Free energy of polydisperse hard rods on the square lattice

Each edge of the infinite square lattice is empty (0) or carries a bond (1). A vertex has Boltzmann weight 1 with no bond; 3 with one bond or two bonds in line; and is otherwise forbidden. Bound κ = lim Z^(1/N), where Z sums these weights on a rectangle of N vertices, with the outgoing edges free. The free energy per vertex is −kT ln κ.

Bounds are rounded outwards (lower ones down, upper ones up), and the gaps between them come from the printed numbers.

Let λₙ and μₙ be the growth factors of Z per row on an open strip and on a cylinder, with rows of n vertices. Building Z column by column instead uses a matrix S that is symmetric, because the weights are mirror symmetric. Rayleigh's principle for S, with half of a strip as trial vector, gives κ^(n−m) ≥ λₙ/λₘ for even m < n, and tr Sⁿ gives κⁿ ≤ μₙ for even n (Calkin–Wilf).

Each growth factor is the top eigenvalue of a transfer matrix T, in which a row stands for the n edges that lead to the next. Rows equivalent under spatial symmetry form one class. Entry (i, j) sums the weights of all rows of class j that can follow one of class i. Rows that are forbidden, or that nothing can follow, are left out.

With no vertices a row is one free edge, so λ₀ = 2.
Strip of 1, on 0, 1: T = [10 3; 3 3], so λ₁ = (13 + √85)/2 ≈ 11.110.
Strip of 2, on 00, 01, 11: T = [52 24 9; 12 21 9; 9 18 9] has the characteristic factor x³ − 82x² + 1218x − 999, so λ₂ ≈ 62.883.
Cylinder of 2, joined both ways round, on 00, 01, 11: T = [28 6 9; 3 12 9; 9 18 9] has the characteristic factor x³ − 49x² + 435x + 1674, so μ₂ ≈ 35.358.
Strip of 3, on 000, 001, 010, 011, 101, 111: T = [268 132 48 72 9 27; 66 75 36 63 9 27; 48 72 48 72 27 27; 36 63 36 63 27 27; 9 18 27 54 9 27; 27 54 27 54 27 27] maps (55, 20, 18, 15, 7, 12) to (19711, 7110, 6537, 5346, 2538, 4374), so 7110/20 ≤ λ₃ ≤ 4374/12. Numerically, λ₃ ≈ 358.28.
Cylinder of 3, on 000, 001, 011, 111: T = [136 90 27 27; 30 48 45 27; 9 45 63 27; 27 81 81 27] maps (45, 18, 14, 23) to (8739, 3465, 2718, 4428), so 3465/18 ≤ μ₃ ≤ 8739/45. Numerically, μ₃ ≈ 193.58.
Strip of 4, on 0000, 0001, 0010, 0011, 0101, 0110, 0111, 1001, 1011, 1111: T = [1384 672 528 396 72 144 216 90 54 81; 336 426 234 225 63 108 189 90 54 81; 264 234 408 306 144 144 216 27 108 81; 198 225 306 279 135 108 189 27 108 81; 36 63 144 135 117 108 189 27 108 81; 144 216 288 216 216 144 216 81 162 81; 108 189 216 189 189 108 189 81 162 81; 90 180 54 54 54 81 162 90 54 81; 27 54 108 108 108 81 162 27 108 81; 81 162 162 162 162 81 162 81 162 81] maps (56, 20, 19, 16, 7, 15, 12, 8, 6, 10) to (114422, 41565, 39546, 32373, 14553, 30006, 24597, 15921, 11961, 20169), so 15921/8 ≤ λ₄ ≤ 39546/19. Numerically, λ₄ ≈ 2048.7.
Cylinder of 4, on 0000, 0001, 0011, 0101, 0111, 1111: T = [712 552 360 18 108 81; 138 327 234 36 162 81; 90 234 225 54 216 81; 9 72 108 90 216 81; 27 162 216 108 270 81; 81 324 324 162 324 81] maps (32, 12, 10, 5, 8, 13) to (35015, 13209, 10989, 5463, 8721, 14175), so 8721/8 ≤ μ₄ ≤ 13209/12. Numerically, μ₄ ≈ 1095.8.

Each eigenvalue lies between a Rayleigh quotient and the largest ratio (Tv)ᵢ/vᵢ of a positive vector (Collatz–Wielandt), and what follows uses those enclosures unrounded, or the exact values. The table skips some odd n, takes the best m, and gives the least gap so far in ln κ over the estimated entropy, Δ ≈ 0.735 per vertex.
n | m | κ ≥ | κ ≤ | gap/Δ | time
1 | 0 | 5.5548 | – | – | <0.01 s
2 | 0 | 5.6072 | 5.9463 | 8.0% | <0.01 s
3 | 2 | 5.6974 | – | 5.8% | <0.01 s
4 | 2 | 5.7078 | 5.7535 | 1.1% | <0.01 s
5 | 4 | 5.7286 | – | 0.59% | <0.01 s
6 | 4 | 5.7312 | 5.7406 | 0.22% | <0.01 s
8 | 6 | 5.7369 | 5.7390 | 0.050% | <0.01 s
10 | 8 | 5.73829 | 5.73875 | 0.011% | 0.01 s
12 | 10 | 5.73860 | 5.73871 | 0.0026% | 0.04 s
14 | 12 | 5.738679 | 5.738703 | 0.00057% | 0.2 s
16 | 14 | 5.7386961 | 5.7387016 | 0.00013% | 0.7 s

Altogether 1.74723202 ≤ ln κ ≤ 1.74723299. With all weights raised to the powers 1 ∓ 0.002, μ₁₆ gives κ ≤ 5.7270960 and κ ≤ 5.7503330. As ln κ is convex in that power, chords to κ ≥ 5.7386961 bound its slope, the mean log weight per vertex: 1.0117 ≤ ⟨ln w⟩ ≤ 1.0129. So the entropy has 0.7343 ≤ ln κ − ⟨ln w⟩ ≤ 0.7356.